The saturation field of a Heisenberg magnet on a graph of seven sites and eight bonds

Site i has spin sᵢ and spin vector Sᵢ (ħ = 1). When −BΣᵢ Sᵢᶻ is added, the fully polarized state is a ground state exactly when B ≥ B*. Enclose B* for
  (a) H = S₁·S₂ + S₂·S₃ + S₂·S₄ + S₃·S₅ + S₄·S₅ + S₄·S₆ + S₅·S₆ + S₆·S₇, with all spins 1
  (b) H = S₁·S₂ + S₂·S₃ + S₂·S₄ + S₃·S₅ + S₄·S₅ + S₄·S₆ + S₅·S₆ + S₆·S₇, with all spins 1/2
  (c) H = S₁·S₂ + S₂·S₃ + S₂·S₄ + S₃·S₅ + S₄·S₅ + S₄·S₆ + S₅·S₆ + S₆·S₇, with all spins 3/2
  (d) H = 3S₁·S₂ + 2S₂·S₃ + 3S₂·S₄ + 3S₃·S₅ + 3S₄·S₅ + 2S₄·S₆ + 3S₅·S₆ + 2S₆·S₇, with all spins 1/2

Bounds are rounded outwards (lower ones down, upper ones up). Percentages come from the rounded numbers as printed.

(a) Put nᵢ = sᵢ − Sᵢᶻ ≥ 0 and let J be the couplings. Counted from the polarized state, the energy is Σ Jnᵢnⱼ + Σ (B − Σⱼ Jsⱼ)nᵢ plus the transverse exchange. With |A|² = A†A, that exchange is the cross part of W/2, where
  W = (1/4)|4S₁⁺ + S₂⁺|² + (1/4)|S₆⁺ + 4S₇⁺|² + (1/3)|S₂⁺ + 3S₃⁺ + S₅⁺|² + (1/28)|4S₄⁺ + 4S₅⁺ + 7S₆⁺|² + (1/70)|7S₂⁺ + 10S₄⁺ + 3S₅⁺|² + (1/870)|−19S₂⁺ + 29S₅⁺|² + (35/116)|S₂⁺|².
The rest of W is Σ κᵢSᵢ⁻Sᵢ⁺, and Sᵢ⁻Sᵢ⁺ = nᵢ(2sᵢ + 1 − nᵢ) ≤ 2sᵢnᵢ. Both W and Σ Jnᵢnⱼ are nonnegative and can be dropped. So no number of flips lowers the energy once B ≥ Σⱼ Jsⱼ + κᵢsᵢ at every site:
site | Σⱼ Jsⱼ | κᵢ | field
1 | 1 | 4 | 5
2 | 3 | 1/4 + 1/3 + 7/10 + 361/870 + 35/116 = 2 | 5
3 | 2 | 3 | 5
4 | 3 | 4/7 + 10/7 = 2 | 5
5 | 3 | 1/3 + 4/7 + 9/70 + 29/30 = 2 | 5
6 | 3 | 1/4 + 7/4 = 2 | 5
7 | 1 | 4 | 5
So B* ≤ 5.

One magnon, made by Σ uᵢSᵢ⁻, lowers the energy if B < Σ Jsᵢsⱼ(uᵢ − uⱼ)²/Σ sᵢuᵢ². With u = (1, −5, 3, 5, −4, −1, 0),
  B* ≥ [2·6² + 8² + 10² + 7² + 9² + 3² + 1²]/[2·1² + 2·5² + 3² + 4²] = 376/77 ≥ 4.8831.

Hence 4.8831 ≤ B* ≤ 5, a gap of 2.4% of the lower bound. Numerically (uncertified) B* ≈ 4.8944, so the upper bound has 90% of the slack.

(b) Now
  W = (1/4)|4S₁⁺ + S₂⁺|² + (1/4)|S₆⁺ + 4S₇⁺|² + (1/3)|S₂⁺ + 3S₃⁺ + S₅⁺|² + (1/28)|4S₄⁺ + 4S₅⁺ + 7S₆⁺|² + (1/70)|7S₂⁺ + 10S₄⁺ + 3S₅⁺|² + (1/870)|−19S₂⁺ + 29S₅⁺|² + (35/116)|S₂⁺|².
It is enough that B reach these fields:
site | Σⱼ Jsⱼ | κᵢ | field
1 | 1/2 | 4 | 5/2
2 | 3/2 | 1/4 + 1/3 + 7/10 + 361/870 + 35/116 = 2 | 5/2
3 | 1 | 3 | 5/2
4 | 3/2 | 4/7 + 10/7 = 2 | 5/2
5 | 3/2 | 1/3 + 4/7 + 9/70 + 29/30 = 2 | 5/2
6 | 3/2 | 1/4 + 7/4 = 2 | 5/2
7 | 1/2 | 4 | 5/2
So B* ≤ 5/2.

With u = (1, −4, 2, 4, −3, −1, 0),
  B* ≥ [(3/4)·5² + (1/4)·6² + (1/4)·8² + (1/4)·7² + (1/4)·2² + (1/4)·1²]/[1² + 4² + (1/2)·2² + (1/2)·3²] = 229/94 ≥ 2.4361.

Hence 2.4361 ≤ B* ≤ 2.5, a gap of 2.6% of the lower bound. Numerically B* ≈ 2.4472, so the upper bound has 83% of the slack.

(c) Now
  W = (1/4)|4S₁⁺ + S₂⁺|² + (1/4)|S₆⁺ + 4S₇⁺|² + (1/3)|S₂⁺ + 3S₃⁺ + S₅⁺|² + (1/28)|4S₄⁺ + 4S₅⁺ + 7S₆⁺|² + (1/70)|7S₂⁺ + 10S₄⁺ + 3S₅⁺|² + (1/870)|−19S₂⁺ + 29S₅⁺|² + (35/116)|S₂⁺|².
It is enough that B reach these fields:
site | Σⱼ Jsⱼ | κᵢ | field
1 | 3/2 | 4 | 15/2
2 | 9/2 | 1/4 + 1/3 + 7/10 + 361/870 + 35/116 = 2 | 15/2
3 | 3 | 3 | 15/2
4 | 9/2 | 4/7 + 10/7 = 2 | 15/2
5 | 9/2 | 1/3 + 4/7 + 9/70 + 29/30 = 2 | 15/2
6 | 9/2 | 1/4 + 7/4 = 2 | 15/2
7 | 3/2 | 4 | 15/2
So B* ≤ 15/2.

With u = (2, −7, 4, 7, −5, −1, 0),
  B* ≥ [(9/2)·9² + (9/4)·11² + (9/4)·14² + (9/4)·12² + (9/4)·8² + (9/4)·4² + (9/4)·1²]/[(3/2)·2² + 3·7² + (3/2)·4² + (3/2)·5² + (3/2)·1²] = 22/3 ≥ 7.3333.

Hence 7.3333 ≤ B* ≤ 7.5, a gap of 2.3% of the lower bound. Numerically B* ≈ 7.3416, so the upper bound has 95% of the slack.

(d) Now
  W = (1/3)|S₆⁺ + 6S₇⁺|² + (1/11)|11S₁⁺ + 3S₂⁺|² + (1/9)|2S₂⁺ + 9S₃⁺ + 3S₅⁺|² + (1/60)|6S₄⁺ + 9S₅⁺ + 20S₆⁺|² + (1/60)|10S₂⁺ + 18S₄⁺ + 7S₅⁺|² + (11/6)|−S₂⁺ + S₅⁺|² + (245/198)|S₂⁺|².
It is enough that B reach these fields:
site | Σⱼ Jsⱼ | κᵢ | field
1 | 3/2 | 11 | 7
2 | 4 | 9/11 + 4/9 + 5/3 + 11/6 + 245/198 = 6 | 7
3 | 5/2 | 9 | 7
4 | 4 | 3/5 + 27/5 = 6 | 7
5 | 9/2 | 1 + 27/20 + 49/60 + 11/6 = 5 | 7
6 | 7/2 | 1/3 + 20/3 = 7 | 7
7 | 1 | 12 | 7
So B* ≤ 7.

With u = (−1, 4, −3, −5, 6, −1, 0),
  B* ≥ [(3/4)·5² + (5/4)·7² + (3/2)·9² + (3/4)·11² + (1/2)·4² + (1/2)·1²]/[1² + (1/2)·4² + (1/2)·3² + (1/2)·5² + (1/2)·6²] = 1203/176 ≥ 6.8352.

Hence 6.8352 ≤ B* ≤ 7, a gap of 2.4% of the lower bound. Numerically B* ≈ 6.8439, so the upper bound has 95% of the slack.